Ground-state bootstrap of a soft mode with two components

On the whole of ℝ², with ħ = 1, H = ½(p_x² + p_y²) + V and
  V = −(x² + y²) + 0.1(x² + y²)² + 0.1(x² + y²)³.
Bound the ground energy E₀ on both sides.

Bounds, including derived ones, are rounded outwards (lower ones down, upper ones up). Widths and growth factors come from the printed numbers, and keep two significant digits.

Expanded, V = 0.1x⁶ + 0.3x⁴y² + 0.3x²y⁴ + 0.1y⁶ + 0.1x⁴ + 0.2x²y² + 0.1y⁴ − x² − y². The ground state is invariant under y → −y, x → −x and (x, y) → (y, x). The partial derivatives of V are
  V_x = 0.6x⁵ + 1.2x³y² + 0.6xy⁴ + 0.4x³ + 0.4xy² − 2x
  V_y = 0.6x⁴y + 1.2x²y³ + 0.6y⁵ + 0.4x²y + 0.4y³ − 2y
Stationarity, ⟨[H, O]⟩ = 0, gives
  O = xp_x: ⟨p_x²⟩ = 0.6⟨x⁶⟩ + 1.2⟨x⁴y²⟩ + 0.6⟨x²y⁴⟩ + 0.4⟨x⁴⟩ + 0.4⟨x²y²⟩ − 2⟨x²⟩
So E₀ = ⟨ε⟩, with ε = 0.4x⁶ + 1.2x⁴y² + 1.2x²y⁴ + 0.4y⁶ + 0.3x⁴ + 0.6x²y² + 0.3y⁴ − 2x² − 2y².

Every state has ⟨O†O⟩ ≥ 0, and the ground state also has ⟨O†[H, O]⟩ ≥ 0, as O cannot lower its energy. For O = ∂_x + W, with a polynomial W, these are ⟨P⟩ ≥ 0 and ⟨N⟩ ≥ 0, where
  P = xV_x + W² − W_x, N = ½V_xx − 2WV_x + 0.5|∇W|², and likewise in the other variables.

From below:
  O = ∂_x + 0.13x + 0.44x³ + 0.44xy²: P₁ = 0.7936x⁶ + 1.5872x⁴y² + 0.7936x²y⁴ + 0.5144x⁴ + 0.5144x²y² − 3.3031x² − 0.44y² − 0.13
  O = ∂_y + 0.13y + 0.44x²y + 0.44y³: P₂ = 0.7936x⁴y² + 1.5872x²y⁴ + 0.7936y⁶ + 0.5144x²y² + 0.5144y⁴ − 0.44x² − 3.3031y² − 0.13
  ε − 0.5P₁ − 0.5P₂ = 0.0032x⁶ + 0.0096x⁴y² + 0.0096x²y⁴ + 0.0032y⁶ + 0.0428x⁴ + 0.0856x²y² + 0.0428y⁴ − 0.12845x² − 0.12845y² + 0.13
This equals 0.04 + Σ vᵀGv, where the positive pivots of G's Gaussian elimination show that it is a sum of squares:
  v = (y², x², 1), G = [0.0494, 0.0506, −0.065975; 0.0506, 0.0522, −0.067825; −0.065975, −0.067825, 0.09], pivots ≈ 0.049, 3.7×10⁻⁴, 0.0017
  v = (xy², x³, x), G = [0.0096, 0.0048, −0.0078; 0.0048, 0.0032, −0.0047; −0.0078, −0.0047, 0.0072], pivots ≈ 0.0096, 8.0×10⁻⁴, 6.3×10⁻⁵
  v = (y³, y), G = [0.0032, −0.0033; −0.0033, 0.0035], pivots ≈ 0.0032, 9.7×10⁻⁵
Hence E₀ ≥ 0.04.

From above:
  O = ∂_x + 2.3x: N₃ = −2.76x⁶ − 5.52x⁴y² − 2.76x²y⁴ − 0.34x⁴ − 0.04x²y² + 0.3y⁴ + 9.8x² + 0.2y² + 1.645
  O = ∂_y + 2.3y: N₄ = −2.76x⁴y² − 5.52x²y⁴ − 2.76y⁶ + 0.3x⁴ − 0.04x²y² − 0.34y⁴ + 0.2x² + 9.8y² + 1.645
  −ε − 0.17N₃ − 0.17N₄ = 0.0692x⁶ + 0.2076x⁴y² + 0.2076x²y⁴ + 0.0692y⁶ − 0.2932x⁴ − 0.5864x²y² − 0.2932y⁴ + 0.3x² + 0.3y² − 0.5593
This equals −0.6 + Σ vᵀGv:
  v = (y², x², 1), G = [0.0078, 0.0066, −0.01525; 0.0066, 0.0078, −0.01525; −0.01525, −0.01525, 0.0407], pivots ≈ 0.0078, 0.0022, 0.0084
  v = (xy², x³, x), G = [0.07198, 0.06781, −0.1499; 0.06781, 0.0692, −0.1505; −0.1499, −0.1505, 0.3305], pivots ≈ 0.072, 0.0053, 0.0021
  v = (y³, x²y, y), G = [0.0692, 0.06781, −0.1505; 0.06781, 0.07198, −0.1499; −0.1505, −0.1499, 0.3305], pivots ≈ 0.069, 0.0055, 0.0021
Hence E₀ ≤ 0.6.

Give weight 1 to x and y and weight 3 to each momentum. Both conditions, for all O up to a total weight, and stationarity, for products of two such O, form a semidefinite program in the moments. Its least and greatest ⟨H⟩ bound E₀, and its duals are checked exactly. The width between the bounds is relative to the zero-point energy, E₀ − min V ≈ 1.02.

constraints | free moments | lower | upper | width | seconds
⟨V⟩ with position moments only | 5 | −0.9378 | none | — | 0.03
weight 3, without ⟨O†[H, O]⟩ ≥ 0 | 5 | 0.052 | none | — | 0.03
weight 3 (12 operators) | 7 | 0.052 | 0.540 | 0.48 | 0.05
weight 4 (21 operators) | 12 | 0.0827 | 0.107 | 0.024 | 0.1
weight 5 (33 operators) | 18 | 0.08514 | 0.0869 | 0.0017 | 0.1
weight 6 (51 operators) | 24 | 0.0853711 | 0.085466 | 9.3×10⁻⁵ | 0.2
weight 7 (75 operators) | 33 | 0.08537415 | 0.08537417 | 2.0×10⁻⁸ | 0.4

Trial states give E₀ ≤ 0.128 (Hartree product) and E₀ ≤ 0.08537417 (44 oscillator states a variable). The bootstrap's upper bound passes the first at weight 4.

With constraints left out at weight 5, each bound's distance from the opposite end of the best interval, [0.08537415, 0.08537417], grows by the factor in brackets:

restriction | lower | upper
momenta appear in no product | 0.0826 (×12) | 0.540 (×300)
no O above weight 3 mixes variables | 0.0803 (×22) | 0.362 (×180)
⟨O†O⟩ only without momenta | −0.571 (×2800) | 0.303 (×140)
⟨O†[H, O]⟩ ≥ 0 only to weight 4, stationarity kept | 0.0827 (×11) | 0.0897 (×2.8)
⟨O†O⟩ only to weight 4 | 0.08506 (×1.3) | 0.106 (×14)

The same constraints bound other means. The further columns are uncertified.

mean of | certified at weight 5 | a loose optimum at weight 3, without ⟨O†[H, O]⟩ ≥ 0 | Hartree product state
x² | [0.5394, 0.5465] | 0.6787 | 0.51
x²y² | [0.2363, 0.2376] | 0.23 | 0.26
x⁴ | [0.7094, 0.7121] | 0.6902 | 0.63
p_x² | [0.5569, 0.5630] | 0.67 | 0.56

The loose optimum has ⟨x⁴⟩/⟨x²⟩² = 1.50, while the true ratio is in [2.375, 2.448]. The covariance of x² and y² is in [−0.0624, −0.0533], so they are anticorrelated. The variance of x is at least 0.539, so the dipole sum rule makes its polarizability at least 4 × 0.539² ≥ 1.162.